The low levels of He₂H₃⁶⁺ as a piece of the body-centred cubic lattice

Nuclei 1–5, of charges 2, 2, 1, 1, 1, are fixed at (0,0,1), (0,0,3), (1,1,0), (1,1,2) and (1,1,4), in units of 0.8/√3. An electron in ℝ³, at distances r₁, …, r₅ from them, has H = −½Δ − 2/r₁ − 2/r₂ − 1/r₃ − 1/r₄ − 1/r₅ in atomic units. Which levels lie below −3.25125, and in what order?

Bounds are rounded outwards (lower ones down, upper ones up). Gaps come from the printed bounds.

The point group C₂v makes the sites within {1,2} and {3,5} equivalent. Its 4 symmetry sectors are named here by a function that belongs to each, about the centroid, (s) being the invariant one. The second level of (s) is called 2(s). One s orbital on each of the 5 sites spans 3×(s) and 2×(z), and the 15 p orbitals span 5×(s), 5×(z), 3×(x−y) and 2×(z(x−y)).

The table gives the distances Rᵢⱼ and, from their unrounded values, the potential of the other charges Zⱼ and ⟨H⟩ (rounded up) in each nucleus's own 1s orbital.
site | to 1 | to 2 | to 3 | to 4 | to 5 | Σ Zⱼ/Rᵢⱼ | 1s energy
1 | 0 | 0.924 | 0.8 | 0.8 | 1.53 | 5.32 | −6.89
3 | 0.8 | 1.53 | 0 | 0.924 | 1.85 | 5.43 | −4.49
4 | 0.8 | 0.8 | 0.924 | 0 | 0.924 | 7.17 | −5.19

By Birman–Schwinger, the levels below −(2.55)²/2 are as many as the eigenvalues above 2.55 of Σ ZᵢPᵢₙ/n, where Zᵢ is site i's charge and Pᵢₙ projects on its shell n of Sturmians (hydrogen orbitals with exponent 2.55) in the inner product of −½Δ + 3.25125. Past shell N, replacing 1/n by 0 can only lower that count, and by 1/(N+1) only raise it. The larger count is finite once 7/(N+1) < 2.55, from N = 2 on. Interval arithmetic gives these numbers of levels in each sector, and of states in all:
N | (s) | (z) | (x−y) | others | states | time
2 | 1–6 | 1–3 | 0–1 | 0–1 | 2–11 | 10 ms
3 | 2–3 | 1–2 | 1 | 0 | 4–6 | 20 ms
4 | 2–3 | 1–2 | 1 | 0 | 4–6 | 20 ms
6 | 3 | 1 | 1 | 0 | 5 | 40 ms
So exactly 5 states, not counting spin, lie below −3.25125.

Moving the exponent from 2.55 until a count changes encloses each level E.
level | N=4 (60 ms) | N=8 (0.2 s) | N=12 (1.8 s) | functions | last gap/(−E)
1(s) | [−7.96, −7.74] | [−7.904, −7.874] | [−7.897, −7.886] | 931 | 0.1%
2(s) | [−4.70, −4.45] | [−4.642, −4.619] | [−4.6368, −4.6300] | 931 | 0.1%
3(s) | [−3.53, −3.23] | [−3.465, −3.447] | [−3.4614, −3.4571] | 931 | 0.1%
1(z) | [−5.84, −5.37] | [−5.730, −5.682] | [−5.718, −5.701] | 889 | 0.3%
1(x−y) | [−4.03, −3.91] | [−4.0067, −4.0022] | [−4.00596, −4.00516] | 733 | 0.02%
Of 7 pairs of levels in different sectors, these columns order 7, 7 and 7. N = 12 proves 1(s) < 1(z) < 2(s) < 1(x−y) < 3(s).

The first excitation, to 1(z), costs between 2.16 and 2.20.

With all lengths times 2, N = 12 gives 1(s) in [−4.979, −4.948], 1(z) in [−4.426, −4.373], 2(s) in [−3.465, −3.447], 1(x−y) in [−2.8498, −2.8480] and 3(s) in [−2.858, −2.846]. These enclosures don't show that any pair changes order.